An organic radical with 12 nuclei, in a field

An electron spin 1/2 has H = 1000 Sᶻ + Σ A S·I (model values, MHz) with 6 × ¹H (I = 1/2, A = 50), 4 × ¹⁴N (I = 1, A = 40) and 2 × ²H (I = 1, A = 3). Bound the lowest energy E at M = Sᶻ + Σ Iᶻ = −7/2, 1/2 and 13/2.

Bounds are rounded outwards (lower ones down, upper ones up), and the pieces' minima and the coefficients in Hψ/ψ are rounded down. Gains and percentages come from the printed bounds.

A star of bonds has no sign problem, so by Perron–Frobenius each group's total spin K is maximal in the lowest state, K = (3, 4, 2). Give each a piece A S·K + βSᶻ − μm, with m = Sᶻ + Kᶻ. These sum to H − μM if Σβ = 1000 + 2μ, and then E ≥ μM + the sum of their minima. Their lower Breit–Rabi levels are −A/4 − μm − ½√(A²(K+½)² + 2Aβm + β²), or AK/2 ± β/2 − μm in the stretched states m = ±(K+½). With μ = 0, β = (520, 453, 27) gives E ≥ −340.763 − 311.849 − 16.784 = −669.396 at every M.

Barta's bound is E ≥ min Hψ/ψ for any ψ > 0, with the off-diagonal elements made negative. View a group as 2K qubits with n up, and take ψ = Π zⁿ. To the diagonal energy, flip-flops add −Σ|A|z(2K − n)/2 with the electron up, and −Σ|A|n/(2z) with it down.

M = −7/2. The basis state Sᶻ = −1/2, Kᶻ = (3, −4, −2) gives E ≤ −(1000 + 50×3 − 40×4 − 3×2)/2 = −492. With μ = −22.2 the minima are:
  A = 50, β = 448, at m = 1/2: −12.5 + 11.1 − ½√(175² + 22400 + 448²) ≥ −253.258
  A = 40, β = 523, at m = −3/2: −10 − 33.3 − ½√(180² − 62760 + 523²) ≥ −289.861
  A = 3, β = −15.4, at m = −5/2 (stretched): 3 + 7.7 − 55.5 ≥ −44.800
So E ≥ −253.258 − 289.861 − 44.800 + 77.7 = −510.219. With z = (4.25, 1.84, 1), Hψ/ψ is at least:
  electron up, Σn = 5: −595.9 + 131.25n₁ + 56.8n₂ + 3n₃, least at (0, 1, 4): −527.1
  electron down, Σn = 6: −342 − 30.883n₁ − 30.87n₂ − 3n₃, least at (6, 0, 0): −527.298
So E ≥ −527.298 by Barta. Diagonalizing 45 states certifies [−506.0741, −506.0740], with ⟨Kᶻ⟩ ≈ (0.91, −1.93, −2.00).

M = 1/2. The basis state Sᶻ = −1/2, Kᶻ = (3, 0, −2) gives E ≤ −(1000 + 50×3 − 3×2)/2 = −572. With μ = −19 the minima are:
  A = 50, β = 382, at m = 5/2: −12.5 + 47.5 − ½√(175² + 95500 + 382²) ≥ −225.792
  A = 40, β = 592, at m = 1/2: −10 + 9.5 − ½√(180² + 23680 + 592²) ≥ −319.305
  A = 3, β = −12, at m = −5/2 (stretched): 3 + 6 − 47.5 ≥ −38.500
So E ≥ −225.792 − 319.305 − 38.500 − 9.5 = −593.097. With z = (4.86, 5.61, 1), Hψ/ψ is at least:
  electron up, Σn = 9: −1290.6 + 146.5n₁ + 132.2n₂ + 3n₃, least at (0, 5, 4): −617.6
  electron down, Σn = 10: −342 − 30.145n₁ − 23.566n₂ − 3n₃, least at (6, 4, 0): −617.134
So E ≥ −617.6 by Barta. Diagonalizing 65 states certifies [−587.4689, −587.4688], with ⟨Kᶻ⟩ ≈ (2.21, 0.77, −2.00).

M = 13/2. The basis state Sᶻ = −1/2, Kᶻ = (3, 4, 0) gives E ≤ −(1000 + 50×3 + 40×4)/2 = −655. With μ = −1.5 the minima are:
  A = 50, β = 511, at m = 5/2: −12.5 + 3.75 − ½√(175² + 127750 + 511²) ≥ −332.593
  A = 40, β = 446, at m = 7/2: −10 + 5.25 − ½√(180² + 124880 + 446²) ≥ −303.161
  A = 3, β = 40, at m = −1/2: −0.75 − 0.75 − ½√(7.5² − 120 + 40²) ≥ −21.098
So E ≥ −332.593 − 303.161 − 21.098 − 9.75 = −666.602. With z = (16.73, 21.16, 294.4), Hψ/ψ is at least:
  electron up, Σn = 15: −7319.5 + 443.25n₁ + 443.2n₂ + 443.1n₃, least at (3, 8, 4): −671.75
  electron down, Σn = 16: −342 − 26.495n₁ − 20.946n₂ − 1.506n₃, least at (6, 8, 2): −671.55
So E ≥ −671.75 by Barta. Diagonalizing 16 states certifies [−660.3902, −660.3901], with ⟨Kᶻ⟩ ≈ (3.00, 4.00, 0.0002).

Each bound's distance from the upper end of E's enclosure, relative to that end's gain below the basis state. The last two bounds optimize a log ψ that is quadratic in the n's:
M | gain | pieces | Barta | quadratic, lower | quadratic, upper
−7/2 | 14.074 | 29% | 151% | −506.49 (3.0%) | −506.0687 (0.038%)
1/2 | 15.4688 | 36% | 195% | −588.49 (6.6%) | −587.4597 (0.059%)
13/2 | 5.3901 | 115% | 211% | −660.464 (1.4%) | −660.3901 (<0.01%)